Intermediate Hamiltonians for a rounded exponential well

In the continuum in three dimensions, H = −∇² + V(r) (ħ = 1, mass ½), with V(r) = −15(1 + r)e^(−r). Bound the lowest level E with ℓ = 2 and with ℓ = 3, by splitting off a solvable Coulomb Hamiltonian H₀ and projecting the rest on N functions. Errors, in brackets, are relative to the binding energy.

Bounds are rounded outwards (lower ones down, upper ones up), and the Sturmians' κ and Z in the safe direction. Errors come from the printed numbers.

Write H = H₀ + W with W > 0. By Cauchy–Schwarz, W ≥ Σ|i⟩(B⁻¹)ᵢⱼ⟨j| for any N functions, where Bᵢⱼ = ⟨i|1/W|j⟩. Bazley takes H₀'s lowest eigenstates, so the levels are bounded below by those of an N×N matrix, but capped at the first level of H₀ that is left out. Ritz's upper bound uses ⟨i|W|j⟩ in place of B⁻¹. Integrals and eigenvalues are enclosed in interval arithmetic, and errors are measured from the middle of a validated node count's interval. The tables give that matrix's lowest eigenvalue, the cap, and the resulting bounds.

For ℓ = 2, −3.7085968 < E < −3.7085967, and the next level is between −0.9954 and −0.9953. The base potential −13/r leaves W = 13/r − 15(1 + r)e^(−r). H₀'s levels begin −169/36, −169/64 and −1.69, and its first two reduced radial functions are r³e^(−13r/6) and (1 − 13r/24)r³e^(−13r/8). In the first, ⟨1/W⟩ ≈ 1.931762, whose inverse 0.517662 replaces ⟨W⟩ ≈ 1.28046. For N = 2, with normalized functions, B ≈ [[1.931762, 0.1075564], [0.1075564, 0.7385310]] and B⁻¹ ≈ [[0.521894, −0.0760063], [−0.0760063, 1.36511]].
N | matrix's lowest | cap | lower | Ritz | lower, next level
1 | −4.177 | −169/64 | −4.18 (13%) | −3.41 (8.1%) | −2.65 (166%)
2 | −4.175 | −1.69 | −4.18 (13%) | −3.45 (7.0%) | −1.690 (70%)
3 | −4.172 | −169/144 | −4.18 (13%) | −3.48 (6.2%) | −1.291 (30%)
4 | −4.168 | −169/196 | −4.17 (12%) | −3.50 (5.6%) | −1.290 (30%)
6 | −4.161 | −169/324 | −4.17 (12%) | −3.52 (5.1%) | −1.286 (29%)

The deeper base −34/r, tuned for N = 6, has the levels −289/9, −289/16 and −11.56. In its lowest state, ⟨1/W⟩ ≈ 0.02443314, whose inverse 40.9280 replaces ⟨W⟩ ≈ 51.2128. For N = 2, with normalized functions, B ≈ [[0.0244331, −0.00989306], [−0.00989306, 0.0557820]] and B⁻¹ ≈ [[44.0945, 7.82026], [7.82026, 19.3139]].
N | matrix's lowest | cap | lower | Ritz | lower, next level
1 | 8.82 | −289/16 | −18.1 (388%) | 19.2 (618%) | −18.1 (1720%)
2 | −2.867 | −11.56 | −11.56 (212%) | −2.10 (43%) | −11.6 (1070%)
3 | −3.708042 | −289/36 | −8.03 (117%) | −3.7068 (0.048%) | −8.03 (707%)
4 | −3.708708 | −289/49 | −5.90 (59%) | −3.70765 (0.026%) | −5.90 (493%)
6 | −3.708747 | −289/81 | −3.70875 (0.0041%) | −3.70808 (0.014%) | −3.57 (259%)
The cap sets the lower bound on E at N = 1, 2, 3 and 4.

Bound Coulomb states are not complete, but the Sturmians Sₙ, which are r³ e^(−κr) times Laguerre polynomials orthonormal in the weight 1/r, are. With a base −Z/r, they make H₀ + κ² diagonal, with entries 2κ(n + 3) − Z for n = 0, 1, …. Projecting W on Sₙ/r then proves E ≥ −κ² if that diagonal plus B⁻¹ is positive, and no omitted entry is negative. Any Z ≥ 13 keeps W positive, and Z is taken about as large as the omitted entries allow. The Ritz column uses its own κ, at which −κ² is its result. For N = 1, κ = 1.952 and Z = 15.6 give the entries −3.888 and 0.016, and B⁻¹ ≈ 3.89177 lifts the first to 0.0038. For N = 2, κ = 1.9288 and Z = 19.2 give the entries −7.6272, −3.7696 and 0.088. Then B ≈ [[0.13108443, −0.0018492403], [−0.0018492403, 0.10590292]], and the sum [[0.0033508, 0.13324], [0.13324, 5.6753]] has determinant 0.0013.
N | κ | Z | lower | Sturmian Ritz | time
1 | 1.952 | 15.6 | −3.82 (3.0%) | −3.57 (3.7%) | 60 ms
2 | 1.9288 | 19.2 | −3.721 (0.33%) | −3.57 (3.7%) | 0.1 s
3 | 1.92619 | 23 | −3.7103 (0.046%) | −3.684 (0.66%) | 0.2 s
4 | 1.92598 | 26 | −3.70940 (0.022%) | −3.7063 (0.062%) | 0.4 s
6 | 1.925783 | 34 | −3.708641 (0.0012%) | −3.70774 (0.023%) | 0.6 s
From below, six Sturmians beat the best result with six bound states.

For ℓ = 3, −1.710734 < E < −1.710733. With the base −13/r, H₀'s levels begin −169/64, −1.69 and −169/144, and its first two reduced radial functions are r⁴e^(−13r/8) and (1 − 13r/40)r⁴e^(−13r/10). In the first, ⟨1/W⟩ ≈ 1.374418, whose inverse 0.727581 replaces ⟨W⟩ ≈ 1.09940. For N = 2, with normalized functions, B ≈ [[1.374418, 0.5077052], [0.5077052, 0.8654925]] and B⁻¹ ≈ [[0.928855, −0.544874], [−0.544874, 1.47504]].
N | matrix's lowest | cap | lower | Ritz
1 | −1.913 | −1.69 | −1.92 (12%) | −1.54 (10%)
2 | −1.889 | −169/144 | −1.89 (10%) | −1.635 (4.4%)
3 | −1.865 | −169/196 | −1.87 (9.3%) | −1.662 (2.8%)
4 | −1.851 | −169/256 | −1.86 (8.7%) | −1.673 (2.2%)
6 | −1.836 | −0.4225 | −1.84 (7.6%) | −1.682 (1.7%)

The deeper base −26/r, tuned for N = 6, has the levels −169/16, −6.76 and −169/36. In its lowest state, ⟨1/W⟩ ≈ 0.0979135, whose inverse 10.2131 replaces ⟨W⟩ ≈ 12.0220. For N = 2, with normalized functions, B ≈ [[0.097913482, −0.027280667], [−0.027280667, 0.14861123]] and B⁻¹ ≈ [[10.76362, 1.975885], [1.975885, 7.091681]].
N | matrix's lowest | cap | lower | Ritz
1 | −0.349 | −6.76 | −6.76 (295%) | 1.46 (185%)
2 | −1.710563 | −169/36 | −4.70 (175%) | −1.7087 (0.12%)
3 | −1.710568 | −169/49 | −3.45 (102%) | −1.7088 (0.11%)
4 | −1.7107870 | −169/64 | −2.65 (55%) | −1.70977 (0.056%)
6 | −1.710834 | −1.69 | −1.71084 (0.0062%) | −1.71027 (0.027%)
The cap sets the lower bound on E at N = 1, 2, 3 and 4.

With Sturmians, the entries are 2κ(n + 4) − Z. For N = 1, κ = 1.363 and Z = 13.5 give the entries −2.596 and 0.13, and B⁻¹ ≈ 2.59825 lifts the first to 0.0023. For N = 2, κ = 1.321 and Z = 15.8 give the entries −5.232, −2.59 and 0.052. Then B ≈ [[0.1719432, 0.06622442], [0.06622442, 0.1570269]], and the sum [[1.71178, −2.92847], [−2.92847, 5.01338]] has determinant 0.0059.
N | κ | Z | lower | Sturmian Ritz | time
1 | 1.363 | 13.5 | −1.86 (8.7%) | none found | 90 ms
2 | 1.321 | 15.8 | −1.746 (2.1%) | −1.48 (13%) | 0.2 s
3 | 1.3138 | 18.3 | −1.727 (0.95%) | −1.682 (1.7%) | 0.4 s
4 | 1.3101 | 20.9 | −1.7164 (0.33%) | −1.686 (1.4%) | 0.5 s
6 | 1.3081 | 26 | −1.71113 (0.023%) | −1.7040 (0.39%) | 0.8 s
From below, these Sturmians don't beat the best result with six bound states.